The best order of 7 unequal ions in a linear harmonic trap

7 classical particles move on the x axis: 4 of kind A (charge q = 2, trap energy x²), 2 of kind B (charge q = 3, trap energy 1.5x² − 1.5x) and 1 of kind C (charge q = 4, trap energy 2x² − 2x). A pair at distance r adds qq′/r. Find the order in the ground state, and enclose its energy E₀.

Bounds, including the cost of other orders, are rounded outwards (lower ones down, upper ones up), and the closest rival's energy down and its slack up. Percentages come from the printed bounds.

In a fixed order each pair energy is convex in x′ − x, so it lies above its tangent at trial positions, a constant force qq′/r². The particles then decouple. With G the net force on one from the others and the linear term, minimizing kx²/2 − Gx, where k = q, gives E ≥ E_trial − Σ (kx − G)²/(2k) for that whole order. Take AAAACBB at −3.14, −2.11, −1.22, −0.37, 0.72, 1.98, 3.28. For each later particle, a row gives the distance, the pair energy and the force on that particle.
A₁ | 1.03, 3.883, 3.77 | 1.92, 2.083, 1.085 | 2.77, 1.444, 0.521 | 3.86, 2.073, 0.537 | 5.12, 1.172, 0.229 | 6.42, 0.935, 0.146
A₂ | 0.89, 4.494, 5.05 | 1.74, 2.299, 1.321 | 2.83, 2.827, 0.999 | 4.09, 1.467, 0.359 | 5.39, 1.113, 0.207
A₃ | 0.85, 4.706, 5.536 | 1.94, 4.124, 2.126 | 3.2, 1.875, 0.586 | 4.5, 1.333, 0.296
A₄ | 1.09, 7.339, 6.733 | 2.35, 2.553, 1.086 | 3.65, 1.644, 0.45
C₅ | 1.26, 9.524, 7.559 | 2.56, 4.688, 1.831
B₆ | 1.3, 6.923, 5.325
particle | G | kx | slack
A₁ | −6.288 | −6.28 | 1.6×10⁻⁵
A₂ | −4.166 | −4.22 | 0.00073
A₃ | −2.409 | −2.44 | 0.00024
A₄ | −0.891 | −0.74 | 0.0057
C₅ | 3.005 | 2.88 | 0.0020
B₆ | 5.994 | 5.94 | 0.00049
B₇ | 9.755 | 9.84 | 0.0012
The rows' pair energies sum to 11.59 + 12.2 + 12.038 + 11.536 + 14.212 + 6.923, and the trap adds 29.662. The minimum for AAAACBB is therefore in [98.150, 98.161].

trial for AAAACBB | lower | upper | gap/E₀
equal spacing 1.1 from −3.4, matched to the equilibrium | 89 | 100 | 11%
equilibrium rounded to 0.1 | 97.62 | 98.21 | 0.60%
equilibrium rounded to 0.01 | 98.150 | 98.161 | 0.011%
equilibrium rounded to 0.001 | 98.160024 | 98.160114 | 9.2×10⁻⁵%

The closest rival, AAAABCB, taken at −3.15, −2.12, −1.23, −0.39, 0.58, 1.82, 3.25, has the unbalanced forces 0.018, 0.078, −0.064, −0.157, 0.156, −0.007, −0.013, so it can't go below its energy less its slack, 98.351 − 0.013 = 98.338. Certifying all 105 orders at their equilibria, in interval arithmetic, took 0.2 s. The table has the lowest 14 and the highest two.
rank | order | spacings | E, at least
1 | AAAACBB | 1.03, 0.89, 0.85, 1.10, 1.26, 1.29 | 98.160105
2 | AAAABCB | 1.03, 0.88, 0.84, 0.98, 1.24, 1.43 | 98.350
3 | AAAABBC | 1.03, 0.88, 0.84, 0.97, 1.11, 1.36 | 98.860
4 | AAABACB | 1.04, 0.90, 0.99, 0.92, 1.11, 1.43 | 99.44
5 | AAACABB | 1.04, 0.91, 1.11, 1.03, 1.01, 1.28 | 99.52
6 | AAABABC | 1.03, 0.89, 0.98, 0.92, 0.98, 1.35 | 99.97
7 | AAABCAB | 1.04, 0.90, 1.00, 1.20, 1.08, 1.16 | 100.51
8 | AAACBAB | 1.04, 0.91, 1.12, 1.19, 0.97, 1.14 | 100.54
9 | AABAACB | 1.05, 1.05, 0.91, 0.81, 1.10, 1.43 | 100.71
10 | AAABBAC | 1.04, 0.90, 0.99, 1.07, 0.95, 1.21 | 100.95
11 | AACAABB | 1.06, 1.19, 1.01, 0.81, 1.00, 1.28 | 101.22
12 | AABAABC | 1.05, 1.05, 0.91, 0.80, 0.98, 1.35 | 101.24
13 | AAACBBA | 1.04, 0.91, 1.13, 1.21, 1.13, 1.13 | 101.44
14 | AAABCBA | 1.04, 0.90, 1.01, 1.20, 1.26, 1.14 | 101.45
104 | BCBAAAA | 1.37, 1.16, 0.86, 0.78, 0.84, 0.99 | 113.73
105 | CBBAAAA | 1.30, 1.04, 0.86, 0.77, 0.83, 0.98 | 114.31
The first equilibrium's energy is at most 98.160106. So 98.160105 ≤ E₀ ≤ 98.160106, and the ground state is AAAACBB. Any other order costs at least 0.18 more, about 0.18% of E₀.